A sum of squares for the transverse-field Ising model on a trigonal bipyramid

Each site has a spin ½ with Pauli matrices X, Y, Z, and a string is a product of these. Enclose the lowest eigenvalue E₀ of
  (a) H = Z₁Z₂ + Z₁Z₃ + 4Z₁Z₄ + 4Z₁Z₅ + Z₂Z₃ + 4Z₂Z₄ + 4Z₂Z₅ + 4Z₃Z₄ + 4Z₃Z₅ − 3X₁ − 3X₂ − 3X₃ − X₄ − X₅
  (b) H = Z₁Z₂ + Z₁Z₃ + Z₁Z₄ + Z₁Z₅ + Z₂Z₃ + Z₂Z₄ + Z₂Z₅ + Z₃Z₄ + Z₃Z₅ − X₁ − X₂ − X₃ − 2X₄ − X₅

Bounds are rounded outwards (lower ones down, upper ones up). Unless stated otherwise, percentages come from the rounded numbers as printed.

(a) Giving each term its own lowest eigenvalue, E₀ ≥ −38. The aim is to write the energy as a constant plus squares A†A, whose means cannot be negative. H is unchanged by the site permutations (1 2 3), (1 2) and (4 5). Average the ground state over the group that these generate, and write ≃ between operators that then have equal means. Then H ≃ 3Z₁Z₂ + 24Z₁Z₄ − 9X₁ − 2X₄. In A†A, two strings with real coefficients leave a cross term only if they commute, and a relative factor i reverses that. Take
  A₁ = 6Z₁Z₃ + 5Z₃Z₄ − 3iY₁Z₃ − iZ₁Y₅ + iZ₃Y₅
    A₁†A₁ = 72 + 60Z₁Z₄ − 36X₁ − 6Y₁Y₅ − 2Z₁Z₃ ≃ 72 + 60Z₁Z₄ − 36X₁ − 6Y₁Y₄ − 2Z₁Z₂
  A₂ = Z₁ + 6Z₂ + Z₃ + 8Z₅ − 3iY₂ − iY₅
    A₂†A₂ = 112 + 12Z₁Z₂ + 2Z₁Z₃ + 16Z₁Z₅ + 12Z₂Z₃ + 96Z₂Z₅ − 36X₂ + 16Z₃Z₅ − 16X₅ + 6Y₂Y₅ ≃ 112 + 26Z₁Z₂ + 128Z₁Z₄ − 36X₁ − 16X₄ + 6Y₁Y₄
Let W = A₁†A₁ + A₂†A₂, and compare it with the energy term by term:
operator | coefficient in W | in 8H
Z₁Z₂ | −2 + 26 = 24 | 24
Z₁Z₄ | 60 + 128 = 188 | 192
X₁ | −36 − 36 = −72 | −72
X₄ | −16 | −16
Y₁Y₄ | −6 + 6 = 0 | 0
1 | 72 + 112 = 184 | 0
So 8H ≃ W − 184 + 4Z₁Z₄. As ⟨W⟩ ≥ 0 and no string's mean exceeds 1 in size, E₀ ≥ (−184 − 4)/8 = −47/2 = −23.5.

For an upper bound, take these blocks side by side (unnormalized, with Z = 1 on ↑):
  |↑⟩ + 4|↓⟩ on site 1, with ⟨X₁⟩ = 8/17, ⟨Z₁⟩ = −15/17
  |↑↑⟩ + 4|↓↑⟩ on sites 2 and 4, with ⟨X₂⟩ = 8/17, ⟨Z₂⟩ = ⟨Z₂Z₄⟩ = −15/17, ⟨X₄⟩ = 0, ⟨Z₄⟩ = 1
  |↑↑⟩ + 4|↓↑⟩ on sites 3 and 5, with ⟨X₃⟩ = 8/17, ⟨Z₃⟩ = ⟨Z₃Z₅⟩ = −15/17, ⟨X₅⟩ = 0, ⟨Z₅⟩ = 1
A term's mean is the product of its parts' means in the blocks. This gives ⟨H⟩ = (−15/17)·(−15/17) + (−15/17)·(−15/17) + 4·(−15/17) + 4·(−15/17) + (−15/17)·(−15/17) + 4·(−15/17) + 4·(−15/17) + 4·(−15/17) + 4·(−15/17) − 3·(8/17) − 3·(8/17) − 3·(8/17) = −6669/289 ≤ −23.0761.

Hence −23.5 ≤ E₀ ≤ −23.0761, a gap of 1.8% of the trial energy's depth below the spectrum's mean (at 0). Numerically (uncertified) E₀ ≈ −23.2164, so the lower bound has 67% of the slack. Of the unrounded lower bound's slack in the ground state, in shares rounded to add up, the squares in turn hold 30%, 51%, and the leftover terms 19%.

(b) Term by term, E₀ ≥ −15. H is unchanged by the site permutations (1 2 3) and (1 2). Average the ground state over the group that these generate, and write ≃ between operators that then have equal means. Then H ≃ 3Z₁Z₂ + 3Z₁Z₄ + 3Z₁Z₅ − 3X₁ − 2X₄ − X₅. Take
  A₁ = 6 + Z₁Z₅ + 2Z₂Z₅ − 6X₂ + 2iZ₁Y₂ + iY₂Z₃ + iY₂Z₄
    A₁†A₁ = 83 + 12Z₁Z₅ + 24Z₂Z₅ − 72X₂ + 28Z₁Z₂ − 4Z₁X₂Z₅ + 4X₂Z₃Z₅ + 4X₂Z₄Z₅ + 12Z₂Z₃ + 12Z₂Z₄ + 4Z₁Z₃ + 4Z₁Z₄ + 2Z₃Z₄ ≃ 83 + 36Z₁Z₅ − 72X₁ + 44Z₁Z₂ + 4X₁Z₄Z₅ + 18Z₁Z₄
  A₂ = 12 + 3Z₁Z₄ + 4Z₂Z₄ + 4Z₃Z₄ − 10X₄ − 2iY₃Z₅
    A₂†A₂ = 289 + 72Z₁Z₄ + 96Z₂Z₄ + 96Z₃Z₄ − 240X₄ + 24Z₁Z₂ + 24Z₁Z₃ + 32Z₂Z₃ − 16X₃Z₄Z₅ ≃ 289 + 264Z₁Z₄ − 240X₄ + 80Z₁Z₂ − 16X₁Z₄Z₅
  A₃ = Z₁ + Z₂ + Z₃ + 3Z₅ − 2iY₅
    A₃†A₃ = 16 + 2Z₁Z₂ + 2Z₁Z₃ + 6Z₁Z₅ + 2Z₂Z₃ + 6Z₂Z₅ + 6Z₃Z₅ − 12X₅ ≃ 16 + 6Z₁Z₂ + 18Z₁Z₅ − 12X₅
Let W = 5A₁†A₁ + A₂†A₂ + 10A₃†A₃:
operator | in W | in 120H
Z₁Z₂ | 5·44 + 80 + 10·6 = 360 | 360
Z₁Z₄ | 5·18 + 264 = 354 | 360
Z₁Z₅ | 5·36 + 10·18 = 360 | 360
X₁ | 5·(−72) = −360 | −360
X₄ | −240 | −240
X₅ | 10·(−12) = −120 | −120
X₁Z₄Z₅ | 5·4 − 16 = 4 | 0
1 | 5·83 + 289 + 10·16 = 864 | 0
So 120H ≃ W − 864 + 6Z₁Z₄ − 4X₁Z₄Z₅. Thus E₀ ≥ (−864 − 6 − 4)/120 = −437/60 ≥ −7.2834.

For an upper bound, start from the state with X₁ = X₂ = X₃ = X₄ = X₅ = 1. With c = cos θ and s = sin θ, U = exp(iθG/2) has U†PU = cP + i·sPG if P anticommutes with G. Apply U in turn for
  G = Z₃Y₅, c₁ = 15/17, s₁ = −8/17
  G = Z₁Y₂, c₂ = 15/17, s₂ = −8/17
  G = Y₂Z₄, c₃ = 24/25, s₃ = −7/25
  G = Z₃Y₄, c₄ = 24/25, s₄ = −7/25
Only products of the fixed strings have nonzero means in the starting state, so ⟨Z₁Z₂⟩ = s₂c₃ = −192/425, ⟨Z₁Z₃⟩ = ⟨Z₁Z₄⟩ = ⟨Z₁Z₅⟩ = ⟨Z₂Z₃⟩ = ⟨Z₂Z₅⟩ = 0, ⟨Z₂Z₄⟩ = c₂s₃c₄ = −504/2125, ⟨Z₃Z₄⟩ = c₃s₄ = −168/625, ⟨Z₃Z₅⟩ = s₁ = −8/17, ⟨X₁⟩ = c₂ = 15/17, ⟨X₂⟩ = c₂c₃ = 72/85, ⟨X₃⟩ = c₁c₄ = 72/85, ⟨X₄⟩ = c₃c₄ = 576/625, ⟨X₅⟩ = c₁ = 15/17. This gives ⟨H⟩ = −192/425 − 504/2125 − 168/625 − 8/17 − 15/17 − 72/85 − 72/85 − 2·(576/625) − 15/17 ≤ −6.7303.

Hence −7.2834 ≤ E₀ ≤ −6.7303, a gap of 8.2% of the trial energy's depth below the spectrum's mean (at 0). Numerically E₀ ≈ −7.0408, so the upper bound has 56% of the slack. The squares hold 33%, 19%, 21%, and the leftover terms 27%.